Cutting a C₂₃H₁₇ anion with four hexagons into fragments: lower bounds in the Hubbard model

The neutral parent is C₂₃H₁₇, with the SMILES [CH2]C(=Cc1cc2ccccc2c2ccccc12)c1ccccc1. Its 23 carbons, numbered in that order, have one π orbital each, and the 26 bonds are 1–2–…–17, 18–19–20–21–22–23, 2–18, 4–17, 6–11, 12–17 and 18–23. The Hamiltonian is H = −t Σ hᵢⱼ + U Σ nᵢ↑nᵢ↓, where hᵢⱼ = Σσ (c†ᵢσ cⱼσ + h.c.) hops along a bond. Here t = 1 and U = 6, so energies are in units of t.

We bound E₀, the lowest energy of this finite lattice model with 24 π electrons, using interacting pieces of at most six atoms.

Bounds are rounded outwards (lower ones down, upper ones up, after a tiny safety margin that can shift even round values). Gaps and percentages come from the printed numbers.

From above, the best determinant found, with Sᶻ = 1, gives −3.314 and a matrix-product state of bond dimension 300 gives E₀ ≤ −6.341, with a hopping energy of −20.7. For a lower bound, put xᵢ = nᵢ − 1 and qᵢ = xᵢ²/2. Since Σxᵢ = 1, the on-site terms equal 6Σqᵢ + 3, and any multiple μ(Σxᵢ − 1) can be subtracted. If H is cut into pieces, E₀ is at least the sum of their lowest eigenvalues, each taken over all electron numbers N and spins S (Anderson's bound).

Start with the bonds. Each term is shared equally among those of the 26 pieces that contain it. Here μ = 3, which leaves a constant of 6. Like pieces share a row.

piece | how many | N, S | energy ≥
−h₁₂ + 6q₁ + 2q₂ − 3x₁ − x₂ | 1 | 3, 1/2 | −1.00001
−h₂₃ + 2q₂ + 3q₃ − x₂ − (3/2)x₃ | 10 | 2, 0 | −1.12489
−h₂,₁₈ + 2(q₂ + q₁₈) − (x₂ + x₁₈) | 5 | 2, 0 | −1.23607
−h₇₈ + 3(q₇ + q₈) − (3/2)(x₇ + x₈) | 10 | 2, 0 or 3, 1/2 | −1.00001

So E₀ ≥ 6 − 1.00001 − 10×1.12489 − 5×1.23607 − 10×1.00001 = −22.42936. The pieces' ground states disagree: ⟨q₂⟩ is 0.122 in {2, 3} but 0.250 in {1, 2} (the symmetry-averaged trial state has 0.093). Moving a little of a term to the piece where it contributes the higher energy raises the sum.

The next table tunes the shares, then adds a free-electron piece that spans the whole graph (its minimum is −Σ|one-electron levels|), and then lets overlapping pieces trade terms Sᵢ·Sⱼ, xᵢxⱼ and longer hops that cancel in the sum. Each entry has its own tuned μ. A piece that lies inside a larger one is dropped. A linking piece is a bond that those rings miss, with its neighbours if that makes at most six.

pieces | how many | atoms in each | equal | tuned | free piece | trades | gap/hopping energy | seconds
bonds | 26 | 2 | −22.43 | −22.28 | −18.21 | −18.21 | 57% | 5.4
stars (an atom and its neighbours) | 22 | 3–4 | −11.48 | −9.72 | −9.72 | −9.61 | 16% | 9.9
connected triples | 36 | 3 | −13.20 | −11.82 | −11.81 | −11.69 | 26% | 15
hexagons with linking pieces | 7 | 5–6 | −9.33 | −8.48 | −8.48 | −8.38 | 9.9% | 38
connected sets of four | 57 | 4 | −12.78 | −9.13 | −9.13 | −8.85 | 12% | 110
bonds with all their neighbours | 25 | 4–6 | −10.94 | −8.59 | −8.59 | −8.32 | 9.6% | 110

For the bonds with all their neighbours, the three steps remove 51%, 0% and 6% of the equal shares' gap.

Here is a whole certificate on the hexagons with linking pieces, with the shares from the column “tuned” rounded. Here μ = 1.7, which leaves a constant of 4.7. A piece's slack is its mean in the trial state less its bound.

piece | copies | N, S | energy ≥ | slack
0.1(q₁ + q₂ + q₃) | 1 | 3, 1/2 or 3, 3/2 | −0.001 | 0.024
−(h₁₂ + h₂,₁₈) − 0.7h₂₃ − 0.3(h₁₈,₁₉ + h₁₈,₂₃) + 5.9q₁ + 5.5q₂ + 1.8q₃ + 3.6q₁₈ + 0.7(q₁₉ + q₂₃) − 1.7x₁ − 1.5x₂ − 0.7x₃ − 0.8x₁₈ − 0.2(x₁₉ + x₂₃) | 1 | 7, 1/2 | −1.534 | 0.251
−0.3h₂₃ − h₃₄ − 0.5h₄₅ − 0.8h₄,₁₇ + 0.4q₂ + 4.1q₃ + 4.8q₄ + 0.6q₅ + 1.4q₁₇ − 0.2(x₂ + x₅) − x₃ − 1.2x₄ − 0.3x₁₇ | 1 | 6, 0 | −1.444 | 0.349
−0.5h₄₅ − 0.2h₄,₁₇ − (h₅₆ + h₁₁,₁₂) − 0.6h₆,₁₁ − 0.4h₁₂,₁₇ + 1.2q₄ + 5.4q₅ + 3.2q₆ + 3.4(q₁₁ + q₁₂) + 1.3q₁₇ − 0.5x₄ − 1.5x₅ − 0.8x₆ − 0.7(x₁₁ + x₁₂) − 0.3x₁₇ | 1 | 7, 1/2 | −2.186 | 0.800
−(h₆₇ + h₇₈ + h₈₉ + h₉,₁₀ + h₁₀,₁₁) − 0.4h₆,₁₁ + 2.8q₆ + 6(q₇ + q₈ + q₉ + q₁₀) + 2.6q₁₁ − 0.9x₆ − 1.7(x₇ + x₈ + x₉ + x₁₀) − x₁₁ | 1 | 6, 0 | −2.758 | 0.413
−(h₁₂,₁₃ + h₁₃,₁₄ + h₁₄,₁₅ + h₁₅,₁₆ + h₁₆,₁₇) − 0.6h₁₂,₁₇ + 2.6q₁₂ + 6(q₁₃ + q₁₄ + q₁₅ + q₁₆) + 3.3q₁₇ − x₁₂ − 1.7(x₁₃ + x₁₄ + x₁₅ + x₁₆) − 1.1x₁₇ | 1 | 6, 0 | −2.825 | 0.277
−0.7(h₁₈,₁₉ + h₁₈,₂₃) − (h₁₉,₂₀ + h₂₀,₂₁ + h₂₁,₂₂ + h₂₂,₂₃) + 2.4q₁₈ + 5.3(q₁₉ + q₂₃) + 6(q₂₀ + q₂₁ + q₂₂) − 0.9x₁₈ − 1.5(x₁₉ + x₂₃) − 1.7(x₂₀ + x₂₁ + x₂₂) | 1 | 6, 0 | −2.503 | 0.094

So E₀ ≥ 4.7 − 0.001 − 1.534 − 1.444 − 2.186 − 2.758 − 2.825 − 2.503 = −8.551. The slacks add up to 2.208, which is this certificate's gap up to rounding, and 36% of that lies in the piece on {4, 5, 6, 11, 12, 17}. The best entry in the table of all the cuts gives −8.32 ≤ E₀ ≤ −6.341.